Bounds on the addition energy of a seven-site cluster with 15 bonds in the Hubbard model

The seven sites have one orbital each, and the 15 bonds are 1–2–3, 4–5, 6–7, 1–3, 1–4, 1–5, 1–6, 1–7, 2–4, 2–5, 2–6, 2–7, 4–6 and 4–7. The Hamiltonian is H = −t Σ hᵢⱼ + U Σ nᵢ↑nᵢ↓, where hᵢⱼ = Σσ (c†ᵢσ cⱼσ + h.c.) hops along a bond. Here t = 1 and U = 12, so energies are in units of t.

E(N) is the lowest energy of this finite lattice model with N electrons and any spin. We bound Δ = E(5) + E(3) − 2E(4).

Bounds are rounded outwards (lower ones down, upper ones up). Differences and percentages come from the printed numbers.

The one-electron levels are −4.6098, −0.5868, −0.2626, 1 (twice), 1.3095 and 2.1497, so four free electrons close a shell below a gap of 0.3242. Site by site, the frontier orbitals are (0.20, 0.20, 0.67, −0.23, 0.29, −0.41, −0.41) at −0.5868 and (0.06, 0.06, 0.48, −0.32, −0.73, 0.26, 0.26) at −0.2626.

energy | N = 3 | N = 4 | N = 5 | second difference
free electrons | −9.8064 | −10.3932 | −10.6558 | 0.3242
least interaction energy | 0 | 0 | 0 | 0
best determinant found (upper bounds) | −7.217 | −6.704 | −5.189 | 1.002
numerical eigenvector (upper bounds) | −8.376 | −8.110 | −6.650 | 1.194

The numerical eigenvectors have spins 1/2, 0 and 1/2. To prove Δ > 0, lower bounds on E(3) and E(5) must add up to more than 2×(−8.110) = −16.220. For each N we minimize ⟨H⟩ over moments for which ⟨A†B⟩ is a positive semidefinite matrix and ⟨A†(Σnᵢ − N)⟩ = 0, averaging over the four permutations of the sites that preserve H, and verify the dual solution in interval arithmetic. For N = 3 and 5 every multiplet has a member with total Sᶻ = ½, so that is fixed too. Operators that lead to an impossible sector are set to annihilate the state. Rung 0 draws A and B from 1, cᵢσ, nᵢ, nᵢ↑nᵢ↓, cᵢ↑cᵢ↓ and the spins Sᵢ, and each later rung adds a family, all together with adjoints, spin-rotated images and i ↔ j.

rung | added | most moments | seconds | E(3) ≥ | E(4) ≥ | E(5) ≥ | Δ ≥ | Δ ≤
0 | – | 165 | 0.2 | −9.807 | −10.394 | −10.632 | −4.219 | 5.762
1 | nᵢ↓cᵢ↑ on the 7 sites | 233 | 0.2 | −8.710 | −9.033 | −7.867 | −0.357 | 3.040
2 | Sᶻᵢcⱼ↑ + S⁻ᵢcⱼ↓ on the 15 bonds | 712 | 1.3 | −8.447 | −8.322 | −7.032 | 0.741 | 1.618
3 | Sᶻᵢcₖ↑ + S⁻ᵢcₖ↓ on the 6 pairs i, k two bonds apart | 1071 | 2.7 | −8.408 | −8.217 | −6.851 | 0.961 | 1.408
4 | c†ᵢσ cⱼσ′ and cᵢσ cⱼσ′ on the 15 bonds | 1388 | 5.2 | −8.386 | −8.189 | −6.799 | 1.035 | 1.352
5 | nᵢcⱼ↑ on the 15 bonds | 2010 | 14 | −8.380 | −8.161 | −6.758 | 1.082 | 1.296
6 | Sᶻᵢ(nⱼ↓ − ½)cⱼ↑ + S⁻ᵢ(nⱼ↑ − ½)cⱼ↓ on the 15 bonds | 3146 | 44 | −8.378 | −8.142 | −6.711 | 1.131 | 1.258
7 | Sᵢ×Sⱼ on the 15 bonds | 3285 | 54 | −8.378 | −8.142 | −6.710 | 1.132 | 1.258

Rung 2 is the first to prove Δ > 0. By the last, four electrons are favoured over both 3 and 5 for every chemical potential between −8.110 + 8.378 = 0.268 and −6.710 + 8.110 = 1.400. From rung 2 on, the interaction provably widens the free gap of 0.3242. Rung 4 shows that the determinants' 1.002 is too low. The last brackets on the three energies are 0.002, 0.032 and 0.060 wide, which makes that on Δ 0.126 wide, or 11% of the trial states' |Δ|.

Rung 5 gives these bounds when it is told less about the sector.

rung 5 with | E(3) ≥ | E(4) ≥ | E(5) ≥ | Δ ≥ | Δ ≤
no condition on Sᶻ | −8.388 | −8.161 | −6.786 | 1.046 | 1.296
only ⟨Σnᵢ⟩ = N | −8.389 | −8.162 | −6.788 | 1.043 | 1.298

These are some of the last rung's uncertified moments, with the symmetry-averaged trial states' in brackets.

moment | N = 3 | N = 4 | N = 5
⟨n₁⟩ | 0.415 (0.415) | 0.438 (0.431) | 0.587 (0.579)
⟨n₃⟩ | 0.776 (0.778) | 0.816 (0.812) | 0.839 (0.843)
⟨n₄⟩ | 0.413 (0.413) | 0.464 (0.465) | 0.620 (0.592)
⟨n₅⟩ | 0.225 (0.224) | 0.772 (0.760) | 0.797 (0.794)
⟨n₆⟩ | 0.378 (0.378) | 0.536 (0.551) | 0.785 (0.807)
Σ⟨nᵢ↑nᵢ↓⟩ | 0.050 (0.050) | 0.067 (0.068) | 0.102 (0.102)

Around other electron numbers, rung 5 gives:

N | E(N) ≥ | E(N) ≤ | Δ ≥ | trial Δ | Δ ≤
2 | −8.228 | −8.227 | – | – | –
3 | −8.380 | −8.376 | 0.363 | 0.415 | 0.423
4 | −8.161 | −8.110 | 1.082 | 1.194 | 1.296
5 | −6.758 | −6.650 | 0.310 | 0.538 | 0.754
6 | −4.829 | −4.652 | 0.363 | 0.511 | 0.865
7 | −2.183 | −2.143 | 6.344 | 6.710 | 6.790
8 | 6.887 | 7.076 | – | – | –